Certified correlations of the spin-½ XY chain

Each site n ∈ ℤ has a spin Sₙ of length ½ (ħ = 1), and

H = Σₙ [−SˣₙSˣₙ₊₁ − 0.5 SʸₙSʸₙ₊₁].

Bound the mean of O = SᶻₙSᶻₙ₊₂, averaged over n, in every ground state, and then other correlations.

Bounds are rounded outwards (lower ones down, upper ones up). Widths come from the printed bounds.

The spectrum of O runs from −0.25 to 0.25. A matrix-product state of bond dimension χ = 16 has energy at most U = −0.2658 per site. A ground state of H is a trial state for H + tΣₙO, so if that operator's energy is at least L(t), then t⟨O⟩ ≥ L(t) − U.

For t = 0.25, that operator is the sum of the translates of

K = −0.1 Sˣ₁Sˣ₂ − 0.4 Sˣ₂Sˣ₃ − 0.4 Sˣ₃Sˣ₄ − 0.1 Sˣ₄Sˣ₅ − 0.1 Sʸ₁Sʸ₂ − 0.15 Sʸ₂Sʸ₃ − 0.15 Sʸ₃Sʸ₄ − 0.1 Sʸ₄Sʸ₅ + 0.1 Sᶻ₁Sᶻ₃ + 0.05 Sᶻ₂Sᶻ₄ + 0.1 Sᶻ₃Sᶻ₅.

The sectors of K begin at −0.2731 for even parity under Π(−1)^(s − m) and −0.2731 for odd. So ⟨O⟩ ≥ (−0.274 + 0.2658)/0.25 ≥ −0.033.

For t = −0.25, take

K = −0.1 Sˣ₁Sˣ₂ − 0.4 Sˣ₂Sˣ₃ − 0.4 Sˣ₃Sˣ₄ − 0.1 Sˣ₄Sˣ₅ − 0.1 Sʸ₁Sʸ₂ − 0.15 Sʸ₂Sʸ₃ − 0.15 Sʸ₃Sʸ₄ − 0.1 Sʸ₄Sʸ₅ − 0.1 Sᶻ₁Sᶻ₃ − 0.05 Sᶻ₂Sᶻ₄ − 0.1 Sᶻ₃Sᶻ₅.

The sectors of K begin at −0.2732 for even parity and −0.2732 for odd. So ⟨O⟩ ≤ (−0.274 + 0.2658)/(−0.25) ≤ 0.033.

Averaged over translations, any state's density matrix on S₁…S₇ has equal marginals on its first and last six spins. Minimizing the energy over all such matrices, at round values of t picked with hindsight from the optimization below, gives:

t | L(t) | ⟨O⟩
−0.5 | −0.280 | ≤ 0.029
−0.2 | −0.2687 | ≤ 0.015
−0.1 | −0.2674 | ≤ 0.016
0.1 | −0.2674 | ≥ −0.016
0.2 | −0.2686 | ≥ −0.014
0.5 | −0.278 | ≥ −0.025

With t optimized for each side, and shown rounded, the interval closes as follows. Each row rests on separate certificates, which are not printed. Widths are fractions of the operator's spectral range.

cluster | L(0) | best t (lower, upper) | ⟨O⟩ | width | time
S₁S₂S₃ | −0.280 | 0.36, −0.36 | −0.078 to 0.078 | 31% | 0.04 s
S₁…S₄ | −0.280 | 0.36, −0.36 | −0.078 to 0.078 | 31% | 0.05 s
S₁…S₅ | −0.2694 | 0.30, −0.24 | −0.026 to 0.029 | 11% | 0.07 s
S₁…S₆ | −0.2694 | 0.30, −0.24 | −0.026 to 0.029 | 11% | 0.1 s
S₁…S₇ | −0.2670 | 0.17, −0.16 | −0.014 to 0.015 | 5.8% | 0.7 s

Without any U, S₁…S₇ allows −0.25 to 0.25; with U = −0.24999 (χ = 1), −0.054 to 0.058.

The same method bounds other means. The last two columns, from the density matrix that gives L(0) and from the trial state, are uncertified.

operator | spectral range | proved on S₁…S₇ | width | at L(0) | trial state
SˣₙSˣₙ₊₁ | 0.5 | 0.219 to 0.240 | 4.2% | 0.231 | 0.234
SʸₙSʸₙ₊₁ | 0.5 | 0.052 to 0.094 | 8.4% | 0.073 | 0.065
SᶻₙSᶻₙ₊₁ | 0.5 | −0.085 to −0.049 | 7.2% | −0.067 | −0.060
SˣₙSˣₙ₊₂ | 0.5 | 0.191 to 0.230 | 7.8% | 0.213 | 0.218
SᶻₙSᶻₙ₊₂ | 0.5 | −0.014 to 0.015 | 5.8% | 0.000 | 0.000
SʸₙSʸₙ₊₂ | 0.5 | 0.004 to 0.040 | 7.2% | 0.021 | 0.017
SˣₙSˣₙ₊₃ | 0.5 | 0.188 to 0.230 | 8.4% | 0.211 | 0.217
SᶻₙSᶻₙ₊₃ | 0.5 | −0.021 to 0.007 | 5.6% | −0.006 | −0.002
SʸₙSʸₙ₊₃ | 0.5 | −0.004 to 0.034 | 7.6% | 0.014 | 0.006

The signs of ⟨SᶻₙSᶻₙ₊₂⟩, ⟨SᶻₙSᶻₙ₊₃⟩ and ⟨SʸₙSʸₙ₊₃⟩ stay open.